Ising model on the compressed body-centred tetragonal lattice: how to share the energy among clusters

The infinite compressed body-centred tetragonal lattice consists of the integer points (x, y, z) with all three coordinates even or all odd, with metric R² = 2x² + 2y² + z². Each site has a spin σ = ±1, and H = Σ J σᵢσⱼ − Σ h σᵢ, counting each pair once, with couplings labelled by symmetry class.

class | R² | example | pairs per site
1 | 4 | (0,0,0) to (0,0,2) | 1
2 | 5 | (0,0,0) to (1,1,1) | 4
4 | 12 | (0,0,0) to (2,0,2) | 4

Bound the ground-state energy per site, E₀, for (J₁, J₂, J₄, h) = (−3, 2, 1, 19), (10, 9, −3, 68) and (20, 12, −3, 51).

With spatial averages M = ⟨σ⟩ and C = ⟨σᵢσⱼ⟩, the energy per site is E = J₁C₁ + 4J₂C₂ + 4J₄C₄ − hM. If a cluster's energy ε averages to E over its symmetry images, then E₀ ≥ min ε. Equal shares divide each coefficient by the number of such terms in the cluster. Optimized shares, from a linear program, move weight between terms that are congruent under the lattice's symmetries. Consistent marginals also allow differences of congruent products that are not in H, which average to zero too. Every bound is checked exactly on all states. The clusters need not be nested, and a site's letter also stands for its value.

sites | cluster | terms in M, C₁, C₂, C₄ | states up to symmetry
6 | a (0,0,0), b (2,0,0), c (1,−1,1), d (1,1,1), e (0,0,2), f (2,0,2) | 6, 2, 8, 2 | 21
9 | a (0,0,0), b (2,0,0), c (0,2,0), d (2,2,0), e (1,1,1), f (0,0,2), g (2,0,2), k (0,2,2), l (2,2,2) | 9, 4, 8, 8 | 68
11 | a (1,1,−1), b (0,0,0), c (2,0,0), d (0,2,0), e (2,2,0), f (1,1,1), g (0,0,2), k (2,0,2), l (0,2,2), m (2,2,2), o (1,1,3) | 11, 6, 16, 8 | 246
14 | a (1,1,−1), b (0,0,0), c (2,0,0), d (0,2,0), e (2,2,0), f (1,−1,1), g (−1,1,1), k (3,1,1), l (1,3,1), m (0,0,2), o (2,0,2), p (0,2,2), r (2,2,2), s (1,1,3) | 14, 4, 24, 16 | 1326

The 6-site cluster can be checked by hand. The table below lists its states up to symmetry, with their sums of the terms in M, C₁, C₂, C₄, and their energies.
For (−3, 2, 1, 19), equal shares for (M, C₁, C₂, C₄) are (−19/6, −3/2, 1, 2), which gives ε₁ ≥ −40/3. Adding −(5/48)(ab + ef) + (5/24)cd − (5/48)(abc + abd + cef + def) + (5/48)(acd + bcd + cde + cdf), which averages to 0, gives ε₁′ ≥ −25/2.
For (10, 9, −3, 68), equal shares are (−34/3, 5, 9/2, −6), which gives ε₂ ≥ −182/3. Adding (13/12)(a + b + e + f) − (13/6)(c + d) − (3/4)(abc + abd + cef + def) + (3/4)(acd + bcd + cde + cdf), which averages to 0, gives ε₂′ ≥ −46.
For (20, 12, −3, 51), equal shares are (−17/2, 10, 6, −6), which gives ε₃ ≥ −57. Adding −(1/8)(ab + ef) + (1/4)cd − (17/8)(abc + abd + cef + def) + (17/8)(acd + bcd + cde + cdf), which averages to 0, gives ε₃′ ≥ −40.

abcdef | sums of its terms | 6ε₁ | 12ε₁′ | 6ε₂ | ε₂′ | 2ε₃ | 2ε₃′
++++++ | 6, 2, 8, 2 | −60 | −120 | −204 | −34 | 10 | 10
+++++− | 4, 0, 4, 0 | −52 | −99 | −164 | −28 | −20 | −11
++++−− | 2, −2, 0, −2 | −44 | −93 | −124 | −28 | −50 | −67
+++−++ | 4, 2, 0, 2 | −70 | −150 | −284 | −46 | −52 | −70
+++−+− | 2, 0, 0, 0 | −38 | −81 | −136 | −22 | −34 | −43
+++−−− | 0, −2, 0, −2 | −6 | −17 | 12 | 2 | −16 | −17
++−−++ | 2, 2, −8, 2 | −80 | −150 | −364 | −46 | −114 | −80
++−−+− | 0, 0, −4, 0 | −24 | −43 | −108 | −10 | −48 | −39
++−−−− | −2, −2, 0, −2 | 32 | 69 | 148 | 32 | 18 | 35
+−+++− | 2, 2, 0, −2 | −80 | −150 | −4 | −2 | 30 | 48
+−++−+ | 2, −2, 0, 2 | 4 | 18 | −268 | −46 | −98 | −80
+−++−− | 0, 0, −4, 0 | −24 | −48 | −108 | −26 | −48 | −56
+−+−+− | 0, 2, 0, −2 | −42 | −84 | 132 | 22 | 64 | 64
+−+−−+ | 0, −2, 0, 2 | 42 | 84 | −132 | −22 | −64 | −64
+−+−−− | −2, 0, 0, 0 | 38 | 76 | 136 | 22 | 34 | 42
+−−−+− | −2, 2, 0, −2 | −4 | −8 | 268 | 46 | 98 | 82
+−−−−+ | −2, −2, 0, 2 | 80 | 160 | 4 | 2 | −30 | −46
+−−−−− | −4, 0, 4, 0 | 100 | 200 | 380 | 64 | 116 | 108
−−++−− | −2, 2, −8, 2 | −4 | −18 | −92 | −30 | −46 | −80
−−+−−− | −4, 2, 0, 2 | 82 | 164 | 260 | 42 | 84 | 100
−−−−−− | −6, 2, 8, 2 | 168 | 336 | 612 | 102 | 214 | 214

For (−3, 2, 1, 19), take σ = −1 only at (0,0,0), with periods (0,0,2), (2,2,0), (2,−2,0) (4-site cell). Its moments (M, C₁, C₂, C₄) are (1/2, 1, 0, 0), so E₀ ≤ −25/2. The table gives a lowest state of each cluster under equal shares, and its lower bounds. Gaps, in brackets, are relative to the ordering energy (a uniformly random configuration’s energy minus this one’s), 25/2. An entry “same” repeats the bound to its left.

sites | lowest state | equal | optimized | marginals
6 | ++−−++ | −40/3 (6.7%) | same | −25/2
9 | ++++−++++ | −196/9 (74%) | −40/3 (6.7%) | same
11 | −++++−++++− | −172/11 (25%) | −40/3 (6.7%) | same
14 | −++++++++++++− | −292/21 (11%) | −25/2 | same

So E₀ = −25/2. On 9 sites equal shares pick ++++−++++, which, averaged over the cluster's symmetries, gives ⟨e⟩ = −1 but ⟨a⟩ = 1, although these are congruent. On 6 sites optimized shares still allow ++−−++ (1/3) and +−+++− (2/3), which give ⟨acd⟩ = 1/3 but ⟨abc⟩ = −1.

For (10, 9, −3, 68), take σ = −1 only where x + y + z ≡ 0 mod 4 (4-site cell). Its moments are (1/2, 0, 0, 1), so E₀ ≤ −46. Gaps, in brackets, are relative to the ordering energy, 46.

sites | lowest state | equal | optimized | marginals
6 | ++−−++ | −182/3 (32%) | −50 (8.7%) | −46
9 | ++++−++++ | −818/9 (98%) | −50 (8.7%) | same
11 | −++++−++++− | −758/11 (50%) | −46 | same
14 | ++−−+++++−++−+ | −358/7 (11%) | −50 (8.7%) | same

So E₀ = −46. On 6 sites equal shares pick ++−−++, which gives ⟨c⟩ = −1 but ⟨a⟩ = 1.

For (20, 12, −3, 51), take σ = −1 only where x ≡ 0 mod 2 (2-site cell). Its moments are (0, 1, −1, 1), so E₀ ≤ −40. Gaps, in brackets, are relative to the ordering energy, 40.

sites | lowest state | equal | optimized | marginals
6 | ++−−++ | −57 (43%) | −155/3 (29%) | −40
9 | ++++−++++ | −239/3 (99%) | −155/3 (29%) | same
11 | −++++−++++− | −695/11 (58%) | −40 | same
14 | ++−−+++++−++−+ | −377/7 (35%) | −155/3 (29%) | same

So E₀ = −40.

The linear programs for the two largest clusters took 0.08 s on 11 sites and 0.4 s on 14 sites.